Particular solutions in a convex pentagon

The vertices are A(0, 0), B(1, 0), C(3, 1), D(2, 2) and E(0, 2), anticlockwise. Enclose the lowest eigenvalues of the continuum −∇² with hard walls.

Bounds are rounded outwards (lower ones down, upper ones up), and the relative error ε is rounded up.

In polar coordinates about a corner, with θ = 0 on the next side and continuous across the polygon, write [ν] = J_ν(2.16r) sin νθ. If ν is a multiple of 180°/angle, this vanishes on both adjacent sides. The sum u of the terms below solves −∇²u = 2.16²u exactly, and is fitted to be small on the walls. Every fit starts from an accurate finite-element estimate of the level.

corner | angle | terms | r, θ at (1, 1) | value there
A | 90° | −1.65[2] − 1.62[4] | 1.414, 45.0° | −0.80272
B | 153.43° | 1.35[1.173] + 0.19[2.346] − 1.49[3.519] + 3.13[4.693] − 1.57[5.866] | 1.000, 63.4° | 0.79418
C | 71.57° | 1.41[2.515] − 1.88[5.030] | 2.000, 45.0° | 0.74851
D | 135° | 1.43[4/3] − 0.55[8/3] − 0.7[4] − 0.2[16/3] | 1.414, 45.0° | 0.35793
E | 90° | −0.19[2] + 0.13[4] | 1.414, 45.0° | −0.09243

side | u at its midpoint, corner by corner | proved bound on its size along the side
AB | 0.2616 − 0.2756 + 0.0162 = 0.0022 | 0.0087
BC | −0.6424 + 0.6621 − 0.0121 = 0.0076 | 0.0080
CD | 0.0002 + 0.0273 − 0.0279 = −0.0004 | 0.011
DE | 0.4520 − 0.3070 − 0.1417 = 0.0033 | 0.0081
EA | 0.3469 + 0.2557 − 0.6075 = −0.0049 | 0.0066

On the disc of radius 0.85 about (1, 1), the angular mean of u is 1.005 J₀(2.16r), whose square integrates to 1.005²π×0.85²(J₀² + J₁²), with J₀ = 0.319 and J₁ = 0.582 at the rim. So ‖u‖ ≥ 1.00. Then ε = (wall maximum)√area/‖u‖ ≤ 0.011√4.5/1.00 ≤ 0.024, and Moler–Payne puts a level between 2.16²/(1 ± ε), in [4.55, 4.79]. It is λ₁, since finite elements prove λ₂ ≥ 9.50. Longer sums, with the wavenumber refitted, give:

terms | relative error ε | lower | upper | time
16 | 0.0066 | 4.638 | 4.700 | 90 ms
24 | 0.00085 | 4.6654 | 4.6734 | 0.1 s
32 | 6.4×10⁻⁶ | 4.669374 | 4.669435 | 0.2 s
40 | 6.4×10⁻⁷ | 4.6694011 | 4.6694072 | 0.3 s

With one corner left out and all 32 terms placed at the others, ε is 0.021 without B (ν = 1.173), 0.017 without D (ν = 4/3), 0.00030 without C (ν = 2.515), 3.2×10⁻⁵ without E (ν = 2) and 1.4×10⁻⁵ without A (ν = 2).

Higher levels are enclosed in the same way, and numbered by finite-element bounds on their neighbours.

level | the one before ≤ | the next ≥ | ε, 40 terms | enclosure
2 | 4.67 | 13.1 | 1.7×10⁻⁶ | 9.583280 to 9.583314
3 | 9.59 | 16.7 | 4.3×10⁻⁶ | 13.25960 to 13.25972
4 | 13.3 | 19.7 | 9.2×10⁻⁶ | 16.97901 to 16.97933